Seven quantum particles joined as a network of 7 bonds: bounds from springs

Seven distinguishable particles of mass 1 move in the one-dimensional continuum at zero total momentum. They are bonded along 12, 15, 23, 25, 34, 47, 56, and H = Σpᵢ²/2mᵢ + Σ_bonds v(r), with ħ = 1. Bound the ground-state energy E for v = ln r and v = r.

Bounds are rounded outwards (lower ones down, upper ones up), and the constants in their formulas in the safe direction. Percentages come from the printed numbers.

If the kinetic energy is at least Σap², with each p conjugate to its bond, then E is at least the sum of the lowest levels e(a) of ap² + v. The naive split divides each particle's 1/2m equally among its bonds. Any springs kr²/2 on the bonds give a split that wastes nothing: if their ground state has ⟨r²⟩ = (1/2)D on a bond, then a = kD²/2 and p = Σₗ⟨rₗ·r⟩pₗ/⟨r²⟩ (optimized Hall–Post). In the tables D, a and e are rounded down in turn, and sums count each bond of a row. For k = 1 the normal modes' z = ω² solve (z − 1)(z − 3)(z² − 4z + 1)(z² − 6z + 7) = 0, and are 0.268, 1, 1.59, 3, 3.73, 4.41, so Σω = ΣD ≈ 8.542.
bonds | naive a | D | a
12 | 1/4 + 1/6 = 5/12 | 1.11695 | 0.62378
15 | 1/4 + 1/6 = 5/12 | 1.12162 | 0.62901
23 | 1/6 + 1/4 = 5/12 | 1.24831 | 0.77913
25 | 1/6 + 1/6 = 1/3 | 1.07808 | 0.58112
34 | 1/4 + 1/4 = 1/2 | 1.29072 | 0.83297
47 | 1/4 + 1/2 = 3/4 | 1.35783 | 0.92185
56 | 1/6 + 1/2 = 2/3 | 1.32828 | 0.88216

For v = ln r, scaling gives e(a) ≥ −0.529838 + (ln a)/2. The best springs obey k ∝ 1/D, solved by iteration (0.05 s) and rounded.
bond | naive e | e at k = 1 | tuned k | D | a | e
12 | −0.9676 | −0.7659 | 0.96 | 1.14146 | 0.62540 | −0.7646
15 | −0.9676 | −0.7617 | 0.96 | 1.14693 | 0.63141 | −0.7598
23 | −0.9676 | −0.6547 | 0.78 | 1.40501 | 0.76988 | −0.6606
25 | −1.0792 | −0.8013 | 1 | 1.09811 | 0.60292 | −0.7829
34 | −0.8765 | −0.6213 | 0.73 | 1.50998 | 0.83221 | −0.6217
47 | −0.6737 | −0.5706 | 0.66 | 1.66685 | 0.91686 | −0.5733
56 | −0.7326 | −0.5926 | 0.7 | 1.57099 | 0.86380 | −0.6031
Summing over bonds gives E ≥ −6.2648 (naive), −4.7681 (k = 1) and −4.7660 (tuned k). Parabolas α + 3.31 kr²/2 that touch v lie above it, so envelope theory gives Σα + (1/2)Σω ≤ −6.9808 + 3.8465 × √3.31, and E ≤ 0.0173. A Gaussian with variances sD has ⟨H⟩ ≤ 0.96163/s + 3.5 ln s − 3.4073, so E ≤ −4.4289 at s = 0.275. Write it as exp(−ρ²/4s). Any function of this hyperradius ρ sees at most −0.64109∇² + 7 ln ρ − 9.0630 in 6 dimensions, the operator that reproduces those terms, so E ≤ −4.5191.
Thus −4.7660 ≤ E ≤ −4.5191. Relative to ⟨T⟩ = 3.5, the three splits fall short by 50%, 7.1% and 7.1%, and the envelope misses by 130%. Tuning the springs closes under 1% of the gap left at k = 1.

For v = r, scaling gives e(a) ≥ 1.01879 a^(1/3). The best springs obey k ∝ 1/√D, solved by iteration (0.05 s) and rounded.
bond | naive e | e at k = 1 | tuned k | D | a | e
12 | 0.7609 | 0.870486 | 0.98 | 1.12842 | 0.62393 | 0.870555
15 | 0.7609 | 0.872912 | 0.98 | 1.13330 | 0.62934 | 0.873064
23 | 0.7609 | 0.937464 | 0.91 | 1.30559 | 0.77557 | 0.936034
25 | 0.7063 | 0.850171 | 1 | 1.08648 | 0.59021 | 0.854581
34 | 0.8086 | 0.958578 | 0.89 | 1.36794 | 0.83271 | 0.958478
47 | 0.9256 | 0.991527 | 0.86 | 1.46286 | 0.92018 | 0.990928
56 | 0.8899 | 0.977088 | 0.88 | 1.41085 | 0.87581 | 0.974738
Summing over bonds gives E ≥ 5.6131 (naive), 6.458226 (k = 1) and 6.458378 (tuned k). Parabolas α + 1.5 kr²/2 that touch v lie above it, so envelope theory gives Σα + (1/2)Σω ≤ 2.5209 + 4.1041 × √1.5, and E ≤ 7.5474. A Gaussian with variances sD has ⟨H⟩ ≤ 1.0261/s + 6.2863 √s, so E ≤ 6.4928 at s = 0.474. Functions of its hyperradius see at most −0.68407∇² + 2.6751 ρ in 6 dimensions, so E ≤ 6.4820.
Thus 6.458378 ≤ E ≤ 6.4820. Relative to the best upper bound, the three splits fall short by 13%, 0.37% and 0.36%, and the envelope misses by 16%. Tuning the springs closes under 1% of the gap left at k = 1.